CN¹²⁺ at a bond length of 0.2: finding a lower bound with a short, complete proof

An electron moves around two fixed nuclei on the z axis: A, of charge 7, at z = −0.1, and B, of charge 6, at z = 0.1. Its distances are a from A and b from B. E is the ground-state energy. In atomic units, without the constant Coulomb energy between A and B,
  H = −∇²/2 + V, with V = −7/a − 6/b.
A large variational calculation gives a computed E, which guides the searches but is not used in the proofs. The task is to prove a lower bound without a basis set, and to find an upper bound.

Use the prolate spheroidal coordinates λ = 5(a + b) and μ = 5(a − b), and let p = λ² − μ², so that λ ≥ 1, −1 ≤ μ ≤ 1 and V = 10μ/p − 130λ/p. The lowest state is unique and has no nodes, so it is a function of λ and μ. With Δ = ∇²,
  |∇λ|² = 100(λ² − 1)/p, |∇μ|² = 100(1 − μ²)/p, ∇λ·∇μ = 0, Δλ = 200λ/p, Δμ = −200μ/p.

The local energy of φ = exp(−S) is
  W = Hφ/φ = V + ΔS/2 − |∇S|²/2.
For any state ψ of this form, integration by parts gives ⟨ψ|H − W|ψ⟩ = ∫|∇ψ − ψ∇φ/φ|²/2 ≥ 0, so E ≥ inf W (Barta's inequality). Here S must be finite inside the region. It may have cusps, but no kink across a surface, which would add a delta function to W. To be checked by hand, the proof must be short, so allow at most 15 terms in the numerator of W minus a constant, as one fraction in λ and μ. Limits are for ε → 0⁺. Proved bounds are rounded outwards, the window comes from the printed bounds, and its percentage is rounded up.

A beam search adds simple terms to S one at a time, within that limit, with constants sized from the variational calculation. At each step it keeps up to three forms of S, judged by their gap to the computed E and the length of the numerator, and in all it tries about 40. The steps below retrace the winning form, and show in hindsight that all but the last fall short of the final bound. Each new term is compared with others that are picked afterwards, from those that do clearly worse, or from the best few of those that are too long for the search.

Start with S = αλ + βμ, for which
  W = −50α²(λ² − 1)/p − 50β²(1 − μ²)/p + 10(10α − 13)λ/p + 10(1 − 10β)μ/p.
A search over simple configurations finds a few that bound inf W from above.
  At λ = 1 + ε, μ = 1 (at B), εW tends to C₁ = 50α − 50β − 60, which must not be negative.
  At λ = 2, μ = −1 (on the axis, 0.10 from A), W is W₁ = −50α² + 200α/3 + 100β/3 − 90.
So inf W ≤ W₁ + 2C₁/3 = −50α² + 100α − 130 = −80 − 50(α − 1)². Whatever the coefficients, that is at most −80.

Some candidates for a term γf, with all the coefficients optimized (computed):
  f | terms in the numerator | best γ | inf W
  λ/(5 + λ) | 17 | no gain (meaning under about 1% of what is left to gain)
  ln(3 − μ) | 11 | 3.7 | −59.5
  ln(2 − μ²) | 13 | 0.30 | −60.7
The winning form has f = ln(3 − μ), for which Δf = (200μ/(3 − μ) − 100(1 − μ²)/(3 − μ)²)/p, so that S = αλ + βμ + γ ln(3 − μ) and
  W = −50α²(λ² − 1)/p + 10(10α − 13)λ/p + 10(1 − 10β)μ/p + 100γμ/(p(3 − μ)) − 50γ(1 − μ²)/(p(3 − μ)²) − 50(1 − μ²)(β − γ/(3 − μ))²/p.
A search over simple configurations finds a few that bound inf W from above.
  At λ = 1.5, μ = 0.5 (0.10 from B), W is W₁ = −125α²/4 − 75β²/4 + 15βγ − 3γ² + 75α − 25β + 7γ − 95.
  At λ = 1.5, μ = −1 (on the axis, 0.050 from A), W is W₂ = −50α² + 120α + 80β − 20γ − 164.
  At λ = 4, μ = 1 (on the axis, 0.30 from B), W is W₃ = −50α² + 80α/3 − 20β/3 + 10γ/3 − 34.
So inf W ≤ 91W₁/135 + 43W₂/270 + W₃/6 = −1345α²/36 − 455β²/36 + 91βγ/9 − 91γ²/45 + 667α/9 − 47β/9 + 94γ/45 − 4312/45, which is concave. Whatever the coefficients, that is at most −58.5.

Some candidates for a term δf, with all the coefficients optimized (computed):
  f | terms in the numerator | best δ | inf W
  ln(3 + μ) | 13 | 1.3 | −58.1
  1/(3 + μ) | 23 | −1.3 | −58.2
The winning form has f = ln(3 + μ), for which Δf = (100(μ² − 1)/(3 + μ)² − 200μ/(3 + μ))/p, so that S = αλ + βμ + γ ln(3 − μ) + δ ln(3 + μ).
The optimum has α ≈ 0.985, β ≈ 0.404, γ ≈ 2.14 and δ ≈ 1.28. To leave room to round the coefficients, aim for E ≥ −58.3.

Round the coefficients to fractions one at a time, optimizing the rest again. Repeat with larger denominators, and keep the shortest proof found. With S = 0.98λ + 0.38μ + 2.1 ln(3 − μ) + 1.3 ln(3 + μ),
  p(V + 58.3) = 58.3λ² − 130λ + 10μ − 58.3μ²
  pΔS/2 = 98λ − 38μ − 130μ/(3 + μ) − 65(1 − μ²)/(3 + μ)² + 210μ/(3 − μ) − 105(1 − μ²)/(3 − μ)²
  p|∇S|²/2 = 48.02(λ² − 1) + 50(1 − μ²)(0.38 + 1.3/(3 + μ) − 2.1/(3 − μ))²
The variables separate, as p(W + 58.3) = F + G with
  F = 48.02 − 32λ + 10.28λ²
  G = −28μ − 58.3μ² − 130μ/(3 + μ) − 65(1 − μ²)/(3 + μ)² + 210μ/(3 − μ) − 105(1 − μ²)/(3 − μ)² − 50(1 − μ²)(0.38 + 1.3/(3 + μ) − 2.1/(3 − μ))²
Numerically, F is lowest near λ = 1.56, at 23.12, and G near μ = −0.68, at −22.95. As p > 0, it is enough to prove F ≥ 23 and G ≥ −23.
Clearing the denominators of F,
  N = 50(F − 23) = 1251 − 1600λ + 514λ²
Put λ = 1 + w, with w ≥ 0. Then
  N = 165 − 572w + 514w²
    Its terms come closest to cancelling near w = 0.57, so try simple squares, including some that are small there, and choose among them by linear programming:
    = 41(4 − 7w)²/4 + 1 + 2w + 47w²/4
Clearing the denominators of G,
  M = 50(23 + G)(9 − μ²)² = 14049 − 60μ − 60176μ² + 1400μ³ + 71721μ⁴ + 5060μ⁵ − 2554μ⁶
Put μ = 2v − 1, with 0 ≤ v ≤ 1. Then
  M = 16640 − 243536v + 1108160v² − 1470432v³ + 129776v⁴ + 652288v⁵ − 163456v⁶
    Its terms come closest to cancelling near v = 0.82, so try simple squares, including some that are small there, and choose among them by linear programming:
    = 2(12 − 91v + 95v²)²(41 + 11v) + 4830(1 − 7v + 6v²)²(1 − v²) + 1328v³(4 − 5v)² + 2(1 + 4v + 210v² + 16345v³ + 4468v⁴)(1 − v)² + 1488v⁶
In the final forms, every term is a product of squares and of factors that are nonnegative in the allowed ranges, so W ≥ −58.3 everywhere, and E ≥ −58.3.

For an upper bound, try ψ = P exp(−S), with S = αλ and P a polynomial. With the parameters optimized (computed), a constant polynomial gives −55.41.
For one more term in it, 10 candidates are tried. The best, and a few of those that do clearly worse, would give:
  λ³: −55.42
  μ²: −55.84
  μ⁴: −55.75
Keep μ².
The other nine are tried for the next term, and are listed in the same way:
  λ²μ²: −55.84
  μ: −56.04
  λ: −55.85
Keep μ.

Take S = 32λ/33 and P = 14 + 3μ² − 2μ. By the variational principle E ≤ ⟨WP² + |∇P|²/2⟩/⟨P²⟩, where ⟨X⟩ is the mean of X with weight exp(−2S). Here
  W = V + ΔS/2 − |∇S|²/2 = 10(5120 − 3597λ + 1089μ − 5120λ²)/(1089p)
  P² = 196 − 56μ + 88μ² − 12μ³ + 9μ⁴
  |∇P|²/2 = 200(1 − 6μ + 8μ² + 6μ³ − 9μ⁴)/p
The volume element is proportional to λ² − μ², with μ from −1 to 1 and λ from 1 to ∞. Every integrand is then a polynomial times exp(−kλ), and the integrals Aₙ of λⁿ exp(−kλ) obey Aₙ = A₀ + nAₙ₋₁/k.
With the exact means, ⟨P²⟩ ≈ 223.32 and ⟨WP² + |∇P|²/2⟩ ≈ −12513, which proves E ≤ −56.03.

Together, −58.3 ≤ E ≤ −56.03, a window of 2.27. The continuum starts at 0, so the state is bound, and the window is at most 4.1% of its binding energy.